Building the Kantorovich potential of five electrons on 10 sites of a simple cubic lattice

A finite lattice model has five electrons, at most one per site. The sites are A (1,0,0), B (2,0,0), C (0,1,0), D (1,1,0), E (2,1,0), F (1,2,0), G (2,2,0), H (1,1,1), J (2,1,1), K (2,2,1). The Coulomb pair energy 120/r is rounded to w = 120, 85, 69, 60, 54, 49 at squared distances r² = 1, 2, 3, 4, 5, 6. The mean occupations are ρ = A 0.35, B 0.4, C 0.8, D 0.75, E 0.7, F 0.2, G 0.25, H 0.65, J 0.6, K 0.3. A plan is a mixture of configurations (lists of occupied sites) with these means, and V is the least mean repulsion of any plan. No quantum state with these occupations has less.

The pair energies are
    B  C   D   E   F   G   H   J   K
A 120 85 120  85  60  54  85  69  49
B     54  85 120  54  60  69  85  54
C        120  60  85  54  85  54  49
D            120 120  85 120  85  69
E                 85 120  85 120  85
F                    120  85  69  85
G                         69  85 120
H                            120  85
J                                120

Given any potential u on the sites, call a configuration's repulsion minus its sum of u its net energy. If c is the lowest of the 252 net energies, averaging gives V ≥ c + Σ u_i ρ_i. Start from the Hartree potential Σ_{j≠i} w_ij ρ_j, rounded: u = A 402, B 371, C 316, D 451, E 416, F 412, G 390, H 407, J 398, K 363. The lowest is AEFHK, with c = 789 − 402 − 416 − 412 − 407 − 363 = −1211, so V ≥ −1211 + 1963.5 = 752.5.

If every lowest configuration has at most k electrons in a set S, but ρ(S) > k, raising u on S by δ gains δ(ρ(S) − k), until a fuller configuration ties. Each step scans many sets for an S with a large gain. It lists the configurations that are lowest, then one that ties with them soonest and its present net energy.
1. S = CDEHJ has ρ = 3.5 but gets 2 from AEFHK. ACEFJ has 3 there, at 772 − 402 − 316 − 416 − 412 − 398 = −1172, so δ = 39. Now u = (402, 371, 355, 490, 455, 412, 390, 446, 437, 363), c = −1289, V ≥ 811.
2. S = CDEH has ρ = 2.9 but gets 2 from ACEFJ, AEFHJ, AEFHK. ACEFH has 3 there, at 800 − 402 − 355 − 455 − 412 − 446 = −1270, so δ = 19. Now u = (402, 371, 374, 509, 474, 412, 390, 465, 437, 363), c = −1327, V ≥ 828.1.
3. S = BCDEHJ has ρ = 3.9 but gets at most 3 from ACEFH, ACEFJ, AEFHJ, AEFHK. BCDGJ has 4 there, at 767 − 371 − 374 − 509 − 390 − 437 = −1314, so δ = 13. Now u = (402, 384, 387, 522, 487, 412, 390, 478, 450, 363), c = −1366, V ≥ 839.8.
4. S = ABDE has ρ = 2.2 but gets at most 2 from ACEFH, ACEFJ, AEFHJ, BCDGJ, BCEFH, CEFHJ. ADEHK has 3 there, at 903 − 402 − 522 − 487 − 478 − 363 = −1349, so δ = 17. Now u = (419, 401, 387, 539, 504, 412, 390, 478, 450, 363), c = −1400, V ≥ 843.2.
5. S = ABCDEHJ has ρ = 4.25 but gets 4 from ACEFH, ACEFJ, ADEHK, AEFHJ, BCDGJ, BCEFH. BCDEH has 5 there, at 918 − 401 − 387 − 539 − 504 − 478 = −1391, so δ = 9. Now u = (428, 410, 396, 548, 513, 412, 390, 487, 459, 363), c = −1436, V ≥ 845.45.
6. S = CDFHJK has ρ = 3.3 but gets 3 from ACEFH, ACEFJ, ADEHK, AEFHJ, BCDEH, BCDGJ, BCEFH. CDEHJ has 4 there, at 969 − 396 − 548 − 513 − 487 − 459 = −1434, so δ = 2. Now u = (428, 410, 398, 550, 513, 414, 390, 489, 461, 365), c = −1442, V ≥ 846.05.
7. S = ABCDFHJK has ρ = 4.05 but gets 4 from ACEFH, ACEFJ, ADEHK, AEFHJ, BCDEH, BCDGJ, BCEFH, CDEHJ. BDFHJ has 5 there, at 892 − 410 − 550 − 414 − 489 − 461 = −1432, so δ = 10. Now u = (438, 420, 408, 560, 513, 424, 390, 499, 471, 375), c = −1482, V ≥ 846.55.
8. S = CDFK has ρ = 2.05 but gets at most 2 from ACEFH, ACEFJ, ADEHK, AEFHJ, BCDEH, BCDGJ, BCEFH, BDFHJ, CDEHJ. CDEHK has 3 there, at 878 − 408 − 560 − 513 − 499 − 375 = −1477, so δ = 5. Now u = (438, 420, 413, 565, 513, 429, 390, 499, 471, 380), c = −1492, V ≥ 846.8.
9. S = ABCHJK has ρ = 3.1 but gets 3 from ACEFH, ACEFJ, ADEHK, BCDEH, BCDGJ, BCEFH, BDFHJ, CDEHJ, CDEHK. BCDHJ has 4 there, at 877 − 420 − 413 − 565 − 499 − 471 = −1491, so δ = 1. Now u = (439, 421, 414, 565, 513, 429, 390, 500, 472, 381), c = −1495, V ≥ 846.9.
10. S = ABCEGHJK has ρ = 4.05 but gets at most 4 from ACEFH, ACEFJ, ADEHK, BCDEH, BCDGJ, BCDHJ, BCEFH, BDFHJ, CDEHJ, CDEHK. ACEHK has 5 there, at 753 − 439 − 414 − 513 − 500 − 381 = −1494, so δ = 1. Now u = (440, 422, 415, 565, 514, 429, 391, 501, 473, 382), c = −1499, V ≥ 846.95.

The lowest configurations can now be mixed into ρ, and such a plan attains the bound:
probability | configuration | repulsion | sum of u
0.25 | BCDGJ | 54 + 85 + 60 + 85 + 120 + 54 + 54 + 85 + 85 + 85 = 767 | 2266
0.2 | ADEHK | 120 + 85 + 85 + 49 + 120 + 120 + 69 + 85 + 85 + 85 = 903 | 2402
0.2 | CDEHJ | 120 + 60 + 85 + 54 + 120 + 120 + 85 + 85 + 120 + 120 = 969 | 2468
0.1 | ACEFJ | 85 + 85 + 60 + 69 + 60 + 85 + 54 + 85 + 120 + 69 = 772 | 2271
0.1 | BCEFH | 54 + 120 + 54 + 69 + 60 + 85 + 85 + 85 + 85 + 85 = 782 | 2281
0.05 | ACEHK | 85 + 85 + 85 + 49 + 60 + 85 + 49 + 85 + 85 + 85 = 753 | 2252
0.05 | BCDHJ | 54 + 85 + 69 + 85 + 120 + 85 + 54 + 120 + 85 + 120 = 877 | 2376
0.05 | CDEHK | 120 + 60 + 85 + 49 + 120 + 120 + 69 + 85 + 85 + 85 = 878 | 2377
Hence V = 0.25·767 + 0.2·903 + 0.2·969 + 0.1·772 + 0.1·782 + 0.05·753 + 0.05·877 + 0.05·878 = 846.95, which is 134.68 below the mean field, Σ_{i<j} w_ij ρ_i ρ_j ≈ 981.63. Relative to that 134.68, the gap was 70% initially, 14% after step 2, 1.1% after step 5, 0.11% after step 8 and 0.037% after step 9.